Confining the equilibrium size of ¹A₁′ in two electrons on six charges 2/3 (triangular prism)

Two electrons move in the continuum around fixed point charges: a right triangular prism with every edge R has X(1), X(2) and X(3) at its base, and X(4), X(5) and X(6) above them in that order. In atomic units Ĥ = h₁ + h₂ + 1/r₁₂ + C/R, with h = −∇²/2 − (2/3)/r_X(1) − (2/3)/r_X(2) − (2/3)/r_X(3) − (2/3)/r_X(4) − (2/3)/r_X(5) − (2/3)/r_X(6). Here C/R is the centres' exact repulsion, so C is 9·(4/9)/1 + 6·(4/9)/1.414 ≈ 5.886. The point group is D3h, with X(1) at (0.58, 0, −0.50)R and the others placed by symmetry. E(R) is the lowest level in ¹A₁′ (totally symmetric). Where is its minimum, with the shape held fixed?

Bounds are rounded outwards (lower ones down, upper ones up), C is rounded down in the bound for small R, and each chord's constant term comes from its rounded slope. Gaps and percentages come from the printed numbers, and the gaps are rounded up.

At each size, h is replaced by certified lower bounds on its levels, and 1/r₁₂ by the smaller (Q r₁₂ Q)⁻¹ on a set Q of orbital pairs. That is Bazley's lower bound on E, and it also gives a ρ below the next level. A normalized ψ of K correlated Gaussians gives the upper bound λ, with residual r = (Ĥ − λ)ψ. For a shift c that makes Ĥ + c positive, (Ĥ − E)(Ĥ − ρ)/(Ĥ + c) ≥ 0. This weighted form of Temple's inequality puts E within the gap μ(ρ + c)/(ρ − λ) of λ, for a certified μ ≥ ⟨r|(Ĥ + c)⁻¹|r⟩, rounded up far enough to cover the rounding of λ. An uncertified scan with a small basis locates the well and guides the choice of sizes. At R = 3.07, where ρ = −0.148 and c = 1.613:

K | λ | weighted gap
8 | −0.4964 | 0.00269·1.465/0.3484 ≤ 0.0114
16 | −0.49734 | 0.000479·1.465/0.34934 ≤ 0.00201
32 | −0.497494 | 7.84×10⁻⁵·1.465/0.349494 ≤ 0.000329
64 | −0.4975202 | 8.00×10⁻⁶·1.465/0.3495202 ≤ 0.0000336
128 | −0.49752269 | 9.59×10⁻⁷·1.465/0.34952269 ≤ 0.00000402

The well's lowest upper bound is U = −0.49752269, at R = 3.07. Other sizes, each with its own c, can do with fewer Gaussians where they lie well above that:

R | Bazley | ρ | K | λ | weighted gap | best lower bound L | seconds
1.7 | −0.3574 | 0.606 | 8 | −0.33230 | 0.00211·2.844/0.93830 ≤ 0.00640 | −0.33870 | 8.7
2.75 | −0.5026 | 0.019 | 32 | −0.493676 | 6.43×10⁻⁵·1.669/0.512676 ≤ 0.000210 | −0.493886 | 17
3.01 | −0.5056 | −0.132 | 128 | −0.49739991 | 1.02×10⁻⁶·1.483/0.36539991 ≤ 0.00000414 | −0.49740405 | 160
3.058 | −0.5054 | −0.145 | 128 | −0.49751616 | 1.03×10⁻⁶·1.461/0.35251616 ≤ 0.00000427 | −0.49752043 | 160
3.07 | −0.5054 | −0.148 | 128 | −0.49752269 | 9.59×10⁻⁷·1.465/0.34952269 ≤ 0.00000402 | −0.49752671 | 160
3.089 | −0.5052 | −0.153 | 128 | −0.49751541 | 1.06×10⁻⁶·1.452/0.34451541 ≤ 0.00000447 | −0.49751988 | 140
3.14 | −0.5048 | −0.156 | 128 | −0.49739456 | 1.50×10⁻⁶·1.44/0.34139456 ≤ 0.00000633 | −0.49740089 | 130
3.4 | −0.5010 | −0.193 | 32 | −0.494870 | 6.58×10⁻⁵·1.386/0.301870 ≤ 0.000303 | −0.495173 | 20
4.8 | −0.4625 | −0.288 | 8 | −0.4589 | 0.00306·1.456/0.1709 ≤ 0.0261 | −0.4625 | 11
7 | −0.4131 | −0.335 | 8 | −0.4100 | 0.00326·1.715/0.0750 ≤ 0.0746 | −0.4131 | 8.8
10 | −0.4248 | −0.426 | 32 | −0.388 | no bound | −0.4248 | 24
21 | −0.4113 | −0.403 | 8 | −0.41092 | 0.000274·2.457/0.00792 ≤ 0.08501 | −0.4113 | 18
45 | −0.4290 | −0.424 | 8 | −0.4221 | no bound | −0.4290 | 16

Scaling lengths by R turns R²Ĥ into a kinetic energy plus R times a fixed potential, so R²E is concave and lies above its chords. Between sizes a and b, R²(E − U) is therefore at least its own chord less |U|(R − a)(b − R). Give each size with L > U the reach w = R√((L − U)/|U|), rounded down. By Cauchy–Schwarz, E stays above U between two sizes whose reaches add up to more than the step between them:

R | L − U | w | w + next w, against the step
1.7 | 0.15882269 | 0.96 | 1.195 > 1.05
2.75 | 0.00363669 | 0.235 | 0.2814 > 0.26
3.01 | 0.00011864 | 0.0464 | 0.05291 > 0.048
3.058 | 0.00000226 | 0.00651 | —
3.07 | −0.00000402 | no reach | —
3.089 | 0.00000281 | 0.00734 | 0.05644 > 0.051
3.14 | 0.00012180 | 0.0491 | 0.2821 > 0.26
3.4 | 0.00234969 | 0.233 | 1.503 > 1.4
4.8 | 0.03502269 | 1.27 | 4.15 > 2.2
7 | 0.08442269 | 2.88 | 6.7 > 3
10 | 0.07272269 | 3.82 | 12.56 > 11
21 | 0.08622269 | 8.74 | 25.44 > 24
45 | 0.06852269 | 16.7 | —

For small R, uniting the centres and dropping the electrons' repulsion (1s², charge 4) gives E ≥ −16 + 5.8856/R, which is at least 3.61 up to R = 0.3. Its reach there is 0.861, and 1.821 > 1.4 joins it to R = 1.7. Over R ≤ 45, then, E is lowest between R = 3.058 and 3.089 (±0.50%), which proves a local minimum. The chords there, rounded down to R²E ≥ 4.68583482 − 3.05373756R and 4.70762991 − 3.06083694R, keep E above −0.4975268 and −0.4975287, so that minimum is in [−0.4975287, −0.49752269]. E is at least −0.4113 at R = 21 and down to −0.4221 or less at 45, so a barrier separates the well from the latter size. Scaling a trial function of kinetic energy T from its own size a gives E(R) ≤ T(a/R)² + (λ − T)(a/R). That is weakest between R = 10 and 21, where T = 0.3775 and 0.4434, and keeps E below −0.338 all the way. So the barrier is between 0.08622269 and 0.1595287 high. The minimum is between 0.05307824 and 0.0530843 below separated centres with one 1s electron on a charge 2/3 and one 1s electron on another charge 2/3 (−2/9 − 2/9 = −4/9), a depth known to ±0.0057%. Other ways of breaking up, or of changing shape, may lie lower. Bazley's bounds alone first exceed U at R = 1.7 and 4.8, going outwards.